The spinless Salpeter equation for a particle of mass 1 in the sech well

In the continuum in three dimensions (ħ = c = 1), H = √(p² + 1) + V(r), with V = −2.2 sech(0.1r). Bound the lowest level E for ℓ = 0, 1 and 2. Gaps are relative to the binding energy below 1.

Bounds are rounded outwards (lower ones down, upper ones up). Gaps and other percentages come from the printed numbers.

Two local substitutes for the root give lower bounds. One is Herbst's inequality, which in the sector ℓ is |p| ≥ C/r with C = 2Γ(ℓ/2 + 1)²/Γ(ℓ/2 + ½)². It's applied after √(p² + 1) ≥ s|p| + √(1 − s²) for any s in [0, 1]. The other uses that the square root is operator monotone: for any φ(r), 1 + p² ≥ M = 1 + φ′ + (2ℓ + 2)φ/r − φ², so H ≥ V + √M if M ≥ 0. From above, the root lies below each tangent (1 + p² + μ²)/(2μ), which gives a Schrödinger operator, and Ritz's method can take it exactly in momentum space. All bounds are proved in interval arithmetic. Brackets show the gap to the best bound on the other side.

For ℓ = 0, where the binding energy is about 1.99 (uncertified):
- With C = 2/π and s = 0.3, V + 0.3C/r ≥ −2.062, with its minimum at r ≈ 2.1, and the mass adds about 0.954, so E ≥ −1.11 (5.9%).
- φ = 15.5r/(100 + r²) gives M = 1 + 46.5/(100 + r²) − 271.25r²/(100 + r²)² and E ≥ −0.9997 (0.33%), tightest at r ≈ 3.2.
- φ = 19r/(100 + r²) − 0.99r/(25 + r²) gives M = 1 − 2.97/(25 + r²) + 57/(100 + r²) + 0.9999r²/(25 + r²)² + 37.62r²/((100 + r²)(25 + r²)) − 399r²/(100 + r²)² and E ≥ −0.9956 (0.12%), tightest at r ≈ 0 and 4.0.
- The best φ solves a Klein–Gordon problem: a validated node count shows 1 + p² ≥ max(−0.99354 − V, 0)², so E ≥ −0.99354 (0.017%).
- The nonrelativistic tangent μ = 1 adds 1 to the level of p²/2 + V, at most −1.985183, so E ≤ −0.98518 (0.42%).
- The tangent μ = 1.1 adds about 1.004545 to the level of p²/2.2 + V, at most −1.994846, so E ≤ −0.99030 (0.16%).
- The radial function e^(−0.51r) has ⟨V⟩ ≈ −2.085834 and ⟨p²⟩ = 0.2601, so Jensen's inequality would put its kinetic term below 1.122542. Its momentum density, ∝ p²/(p² + 0.2601)⁴, gives about 1.112633, so E ≤ −0.97320 (1.0%).
- Polynomials of 4, 6 and 8 terms times e^(−1.5r) give E ≤ −0.9905363, −0.9931925 and −0.9931988 (3.2 s).
So −0.99354 ≤ E ≤ −0.9931988, a gap of 0.017%. The last Ritz step gained 1.8% of that.

For ℓ = 1, where the binding energy is about 1.86 (uncertified):
- With C = π/2 and s = 0.44, V + 0.44C/r ≥ −1.877, with its minimum at r ≈ 3.2, and the mass adds about 0.898, so E ≥ −0.98 (6.2%).
- φ = 16.5r/(100 + r²) gives M = 1 + 82.5/(100 + r²) − 305.25r²/(100 + r²)² and E ≥ −0.8739 (0.51%), tightest at r ≈ 4.0.
- φ = 20r/(100 + r²) − 1.13r/(25 + r²) gives M = 1 − 5.65/(25 + r²) + 100/(100 + r²) + 0.9831r²/(25 + r²)² + 45.2r²/((100 + r²)(25 + r²)) − 440r²/(100 + r²)² and E ≥ −0.8684 (0.22%), tightest at r ≈ 0 and 4.5.
- The best φ gives E ≥ −0.86481 (0.024%).
- The nonrelativistic tangent μ = 1 adds 1 to the level of p²/2 + V, at most −1.847097, so E ≤ −0.84709 (0.95%).
- The tangent μ = 1.17 adds about 1.012350 to the level of p²/2.34 + V, at most −1.872511, so E ≤ −0.86016 (0.25%).
- The radial function r e^(−0.64r) has ⟨V⟩ ≈ −2.022343 and ⟨p²⟩ = 0.4096, so Jensen's inequality would put its kinetic term below 1.187266. Its momentum density, ∝ p⁴/(p² + 0.4096)⁶, gives about 1.176348, so E ≤ −0.84599 (1.0%).
- Polynomials of 4, 6 and 8 terms times r e^(−1.2r) give E ≤ −0.863888, −0.864353 and −0.864368 (3.3 s).
So −0.86481 ≤ E ≤ −0.864368, a gap of 0.024%. The last Ritz step gained 3.4% of that.

For ℓ = 2, where the binding energy is about 1.74 (uncertified):
- With C = 8/π and s = 0.53, V + 0.53C/r ≥ −1.699, with its minimum at r ≈ 4.1, and the mass adds about 0.848, so E ≥ −0.86 (6.8%).
- φ = 18r/(100 + r²) gives M = 1 + 126/(100 + r²) − 360r²/(100 + r²)² and E ≥ −0.755 (0.75%), tightest at r ≈ 5.1.
- φ = 8.2r/(100 + r²) + 33r/(400 + r²) gives M = 1 + 57.4/(100 + r²) + 231/(400 + r²) − 83.64r²/(100 + r²)² − 541.2r²/((100 + r²)(400 + r²)) − 1155r²/(400 + r²)² and E ≥ −0.7454 (0.20%), tightest at r ≈ 4.5.
- The best φ gives E ≥ −0.74235 (0.028%).
- The nonrelativistic tangent μ = 1 adds 1 to the level of p²/2 + V, at most −1.713121, so E ≤ −0.71312 (1.7%).
- The tangent μ = 1.23 adds about 1.021504 to the level of p²/2.46 + V, at most −1.758180, so E ≤ −0.73667 (0.33%).
- The radial function r² e^(−0.75r) has ⟨V⟩ ≈ −1.963514 and ⟨p²⟩ = 0.5625, so Jensen's inequality would put its kinetic term below 1.250000. Its momentum density, ∝ p⁶/(p² + 0.5625)⁸, gives about 1.238026, so E ≤ −0.72548 (0.97%).
- Polynomials of 4, 6 and 8 terms times r² e^(−1.5r) give E ≤ −0.7414331, −0.7418620 and −0.7418675 (3.3 s).
So −0.74235 ≤ E ≤ −0.7418675, a gap of 0.028%. The last Ritz step gained 1.1% of that.

The step from ℓ = 0 to ℓ = 1 is therefore between 0.12838 and 0.12918.